Intermediate Hamiltonians for a Coulomb potential with an exponential core

In the continuum in three dimensions, H = −½∇² + V(r) in atomic units, with V(r) = −1/r + 0.5e^(−2r). Bound the lowest level E with ℓ = 0 and with ℓ = 1, by splitting off a solvable Coulomb Hamiltonian H₀ and projecting the rest on N functions. Errors, in brackets, are relative to the binding energy.

Bounds are rounded outwards (lower ones down, upper ones up), and the Sturmians' κ and Z in the safe direction. Errors come from the printed numbers.

Write H = H₀ + W with W > 0. By Cauchy–Schwarz, W ≥ Σ|i⟩(B⁻¹)ᵢⱼ⟨j| for any N functions, where Bᵢⱼ = ⟨i|1/W|j⟩. Bazley takes H₀'s lowest eigenstates, so the levels are bounded below by those of an N×N matrix, but capped at the first level of H₀ that is left out. Ritz's upper bound uses ⟨i|W|j⟩ in place of B⁻¹. Integrals and eigenvalues are enclosed in interval arithmetic, and errors are measured from the middle of a validated node count's interval. The tables give that matrix's lowest eigenvalue, the cap, and the resulting bounds.

For ℓ = 0, −0.441933112 < E < −0.441933111, and the next level is between −0.11885 and −0.11884. The base potential −1.05/r leaves W = 0.05/r + 0.5e^(−2r). H₀'s levels begin −0.55125, −441/3200 and −49/800, and its first two reduced radial functions are r e^(−21r/20) and (1 − 21r/40)r e^(−21r/40). In the first, ⟨1/W⟩ ≈ 18.9202, whose inverse 0.0528536 replaces ⟨W⟩ = 3299541/27568400 ≈ 0.119686. For N = 2, with normalized functions, B ≈ [[18.92017, −11.90344], [−11.90344, 113.2366]] and B⁻¹ ≈ [[0.0565967, 0.00594945], [0.00594945, 0.00945647]].
N | matrix's lowest | cap | lower | Ritz | lower, next level
1 | −0.4984 | −441/3200 | −0.499 (13%) | −0.431 (2.5%) | −0.138 (16%)
2 | −0.4947 | −49/800 | −0.495 (12%) | −0.4346 (1.7%) | −0.1283 (8.0%)
3 | −0.4937 | −441/12800 | −0.494 (12%) | −0.4352 (1.5%) | −0.1278 (7.5%)
4 | −0.4933 | −0.02205 | −0.494 (12%) | −0.4354 (1.5%) | −0.1276 (7.4%)
6 | −0.4929 | −9/800 | −0.493 (12%) | −0.4356 (1.4%) | −0.1274 (7.2%)

Bound Coulomb states are not complete, but the Sturmians Sₙ, which are r e^(−κr) times Laguerre polynomials orthonormal in the weight 1/r, are. With a base −Z/r, they make H₀ + ½κ² diagonal, with entries κ(n + 1) − Z for n = 0, 1, …. Projecting W on Sₙ/r then proves E ≥ −½κ² if that diagonal plus B⁻¹ is positive, and no omitted entry is negative. Any Z ≥ 1 keeps W positive, and Z is taken about as large as the omitted entries allow. The Ritz column uses its own κ, at which −½κ² is its result. For N = 1, κ = 0.94032 and Z = 1.88 give the entries −0.93968 and 0.00064, and B⁻¹ ≈ 0.9396825 lifts the first to 2.5×10⁻⁶. For N = 2, κ = 0.940204 and Z = 2.8 give the entries −1.859796, −0.919592 and 0.020612. Then B ≈ [[0.53760648, −0.0068445659], [−0.0068445659, 0.54652833]], and the sum [[0.00059726, 0.023299], [0.023299, 0.91043]] has determinant 9.2×10⁻⁷.
N | κ | Z | lower | Sturmian Ritz | time
1 | 0.94032 | 1.88 | −0.44211 (0.040%) | −0.44133 (0.14%) | 70 ms
2 | 0.940204 | 2.8 | −0.441992 (0.013%) | −0.441881 (0.012%) | 0.2 s
3 | 0.940166 | 3.7 | −0.441957 (0.0054%) | −0.441882 (0.012%) | 0.4 s
4 | 0.9401493 | 4.7 | −0.4419404 (0.0016%) | −0.441898 (0.0079%) | 0.5 s
6 | 0.94014252 | 6.5 | −0.44193398 (0.00020%) | −0.4419256 (0.0017%) | 0.9 s
From below, one Sturmian beats the best result with six bound states.

For ℓ = 1, −0.123060148 < E < −0.123060147, and the next level is between −0.05495 and −0.05494. With the base −1.05/r, H₀'s levels begin −441/3200, −49/800 and −441/12800, and its first two reduced radial functions are r²e^(−21r/40) and (1 − 7r/40)r²e^(−7r/20). In the first, ⟨1/W⟩ ≈ 92.8761, whose inverse 0.0107670 replaces ⟨W⟩ ≈ 0.0155428. For N = 2, with normalized functions, B ≈ [[92.8761, −34.8891], [−34.8891, 237.485]] and B⁻¹ ≈ [[0.0113959, 0.00167419], [0.00167419, 0.00445675]].
N | matrix's lowest | cap | lower | Ritz | lower, next level
1 | −0.12705 | −49/800 | −0.1271 (3.3%) | −0.12226 (0.65%) | −0.0613 (12%)
2 | −0.12646 | −441/12800 | −0.1265 (2.8%) | −0.12257 (0.40%) | −0.0568 (3.4%)
3 | −0.12627 | −0.02205 | −0.1263 (2.6%) | −0.12264 (0.34%) | −0.0565 (2.8%)
4 | −0.12618 | −49/3200 | −0.1262 (2.6%) | −0.12267 (0.32%) | −0.0564 (2.6%)
6 | −0.12611 | −441/51200 | −0.1262 (2.6%) | −0.12269 (0.30%) | −0.0564 (2.6%)

The deeper base −3.9/r, tuned for N = 6, has the levels −1.90125, −0.845 and −0.4753125. In its lowest state, ⟨1/W⟩ ≈ 0.4357455, whose inverse 2.29492 replaces ⟨W⟩ ≈ 2.89060. For N = 2, with normalized functions, B ≈ [[0.4357455, −0.1575671], [−0.1575671, 1.103425]] and B⁻¹ ≈ [[2.41987, 0.345553], [0.345553, 0.955613]].
N | matrix's lowest | cap | lower | Ritz | lower, next level
1 | 0.3937 | −0.845 | −0.845 (587%) | 0.99 (904%) | −0.845 (1440%)
2 | −0.0867 | −0.4753125 | −0.476 (287%) | −0.065 (47%) | −0.476 (766%)
3 | −0.12189 | −0.3042 | −0.305 (148%) | −0.1203 (2.2%) | −0.305 (455%)
4 | −0.123226 | −0.21125 | −0.212 (72%) | −0.12286 (0.16%) | −0.212 (286%)
6 | −0.123232 | −0.118828 | −0.12324 (0.15%) | −0.12287 (0.15%) | −0.1189 (116%)
The cap sets the lower bound on E at N = 1, 2, 3 and 4.

With Sturmians, the entries are κ(n + 2) − Z. For N = 1, κ = 0.496191 and Z = 1.48 give the entries −0.487618 and 0.008573, and B⁻¹ ≈ 0.4876191 lifts the first to 1.1×10⁻⁶. For N = 2, κ = 0.496122 and Z = 1.98 give the entries −0.987756, −0.491634 and 0.004488. Then B ≈ [[1.0123075, −0.0094142781], [−0.0094142781, 1.0083463]], and the sum [[0.00017191, 0.0092236], [0.0092236, 0.50017]] has determinant 9.1×10⁻⁷.
N | κ | Z | lower | Sturmian Ritz | time
1 | 0.496191 | 1.48 | −0.123103 (0.035%) | −0.122988 (0.059%) | 80 ms
2 | 0.496122 | 1.98 | −0.1230686 (0.0069%) | −0.123032 (0.023%) | 0.3 s
3 | 0.4961103 | 2.4 | −0.1230628 (0.0022%) | −0.123049 (0.0091%) | 0.4 s
4 | 0.4961065 | 2.9 | −0.12306083 (0.00055%) | −0.1230565 (0.0030%) | 0.6 s
From below, one Sturmian beats the best result with six bound states.